Sums of squares for the transverse-field Ising ladder

Each cell n ∈ ℤ has two spins ½, with Pauli matrices (Xₙ, Yₙ, Zₙ) and (X′ₙ, Y′ₙ, Z′ₙ), and

H = Σₙ [−XₙXₙ₊₁ − X′ₙX′ₙ₊₁ − 0.25 XₙX′ₙ − 2 (Zₙ + Z′ₙ)].

Bound the ground-state energy per cell, e, by writing H as a constant plus squares.

Bounds are rounded outwards (lower ones down, upper ones up). Gaps come from the printed numbers.

Term by term, e ≥ −6.25. Anticommuting terms do better: (−X₁X₂ − 2Z₁)² = 5 and (−X′₁X′₂ − 2Z′₁)² = 5, which leaves −0.25X₁X′₁, so e ≥ −√5 − √5 − 0.25 ≥ −4.723.

A square A†A has a nonnegative mean, and a Pauli string's lies in [−1, 1]. Write ≃ for equality once summed over translates.
A = 2 − 2Z₁ − X₁X₂ has A†A = 9 − 8Z₁ − 4X₁X₂.
B = 2 − Z′₁ − Z′₂ − X′₁X′₂ has B†B = 7 − 4Z′₁ − 4Z′₂ − 4X′₁X′₂ + 2Z′₁Z′₂ ≃ 7 − 8Z′₁ − 4X′₁X′₂ + 2Z′₁Z′₂.
C = 2Z′₁ − 2Z′₂ + iX₂Y′₂ has C†C = 9 − 4X₂X′₂ − 8Z′₁Z′₂ ≃ 9 − 4X₁X′₁ − 8Z′₁Z′₂.
The summand of H is then ≃ 0.25 A†A + 0.25 B†B + 0.0625 C†C − 4.5625, so e ≥ −4.5625.

A better choice:
D = 10 − 9Z′₁ + iY′₁X₂ − 5X′₁X′₂ has D†D = 207 − 180Z′₁ − 18X′₁X₂ − 100X′₁X′₂ + 10Z′₁X₂X′₂.
E = 11 − 10Z₂ + Y₂Y′₂ − 3X₁X₂ − 3X₂X₃ has E†E = 240 − 220Z₂ + 22Y₂Y′₂ − 66X₁X₂ − 66X₂X₃ + 18X₁X₃ ≃ 240 − 220Z₁ + 22Y₁Y′₁ − 132X₁X₂ + 18X₁X₃.
F = 2 − 8X₁X₂ − 7iY₁X₂ + 2X₂X₃ has F†F = 121 − 112Z₁ − 32X₁X₂ + 8X₂X₃ − 32X₁X₃ ≃ 121 − 112Z₁ − 24X₁X₂ − 32X₁X₃.
G = 9 − 10Z′₂ + 3iX₂Y′₂ − 2Y₂Y′₂ + 4iX′₁Y′₂ has G†G = 210 − 12Z₂ − 180Z′₂ + 24X′₁X₂ − 60X₂X′₂ − 36Y₂Y′₂ − 80X′₁X′₂ ≃ 210 − 12Z₁ − 180Z′₁ − 60X₁X′₁ − 36Y₁Y′₁ + 24X′₁X₂ − 80X′₁X′₂.
J = 1 + Z′₂ − iY′₁X₂ − 4X′₁X′₂ − 4iX′₁Y′₂ has J†J = 35 − 30Z′₂ − 16X′₁X′₂ − 8Z′₁X₂X′₂ ≃ 35 − 30Z′₁ − 16X′₁X′₂ − 8Z′₁X₂X′₂.
The summand of H is then ≃ 0.00556 D†D + 0.00687 E†E + 0.0039 F†F + 0.00417 G†G + 0.0069 J†J − 4.38882 − 0.00176 Z₁ − 0.0416 Z′₁ + 0.0002 X₁X′₁ − 0.00102 Y₁Y′₁ + 0.00044 X₁X₂ + 0.00114 X₁X₃ − 0.0004 Z′₁X₂X′₂, so e ≥ −4.43538, after subtracting the sizes of the leftover strings.

Matrix-product states of bond dimension χ give e ≤ −4.151 (χ = 2), −4.2668 (χ = 4) and −4.2669 (χ = 8 to 32). From its unrounded means, the best has ⟨D†D⟩ = 13.1, ⟨E†E⟩ = 1.5, ⟨F†F⟩ = 7.4, ⟨G†G⟩ = 8.3 and ⟨J†J⟩ = 2.3. With their weights these contribute 0.073 + 0.010 + 0.029 + 0.035 + 0.016 = 0.163 to its excess of about 0.168 over −4.43538, and the leftover strings the rest. The best product state found has −4.0278, which puts the correlation energy at about 0.2391. Gaps to −4.2669 below are fractions of that.

A semidefinite program finds the best squares built from all strings, of limited length, in a window of sites (ordered 1, 1′, 2, …), with leftover terms of H bounded by their size:

most factors | most sites spanned | window | strings | e ≥ | gap | time
1 | 1 | 4 | 13 | −4.490 | 93% | 0.02 s
1 | 1 | 12 | 37 | −4.284 | 7.2% | 0.03 s
2 | 2 | 4 | 40 | −4.487 | 92% | 0.02 s
2 | 2 | 10 | 112 | −4.286 | 8.0% | 0.2 s
2 | 3 | 6 | 100 | −4.325 | 24% | 0.1 s
3 | 3 | 4 | 112 | −4.487 | 92% | 0.08 s
3 | 3 | 6 | 208 | −4.325 | 24% | 0.8 s
2 | 3 | 10 | 184 | −4.2748 | 3.3% | 1 s
3 | 4 | 6 | 397 | −4.325 | 24% | 3 s

So −4.2748 ≤ e ≤ −4.2669. The lower bound comes from the row (2, 3, 10), by a separate certificate that is not printed. The row (1, 1, 12) falls from −4.284 to −5.383 when the squares may not use Xₙ anywhere, −5.383 without X′ₙ, −5.195 without Yₙ and −5.195 without Y′ₙ. Strings that it uses less were not tested.

uncertified mean | best row's optimum | trial state
XₙXₙ₊₁ | 0.285 | 0.266
X′ₙX′ₙ₊₁ | 0.285 | 0.266
XₙX′ₙ | 0.115 | 0.102
Zₙ | 0.919 | 0.927
Z′ₙ | 0.919 | 0.927
YₙY′ₙ | −0.057 | −0.058
X′ₙXₙ₊₁ | 0.087 | 0.070
XₙXₙ₊₂ | 0.153 | 0.106
Z′ₙXₙ₊₁X′ₙ₊₁ | 0.092 | 0.084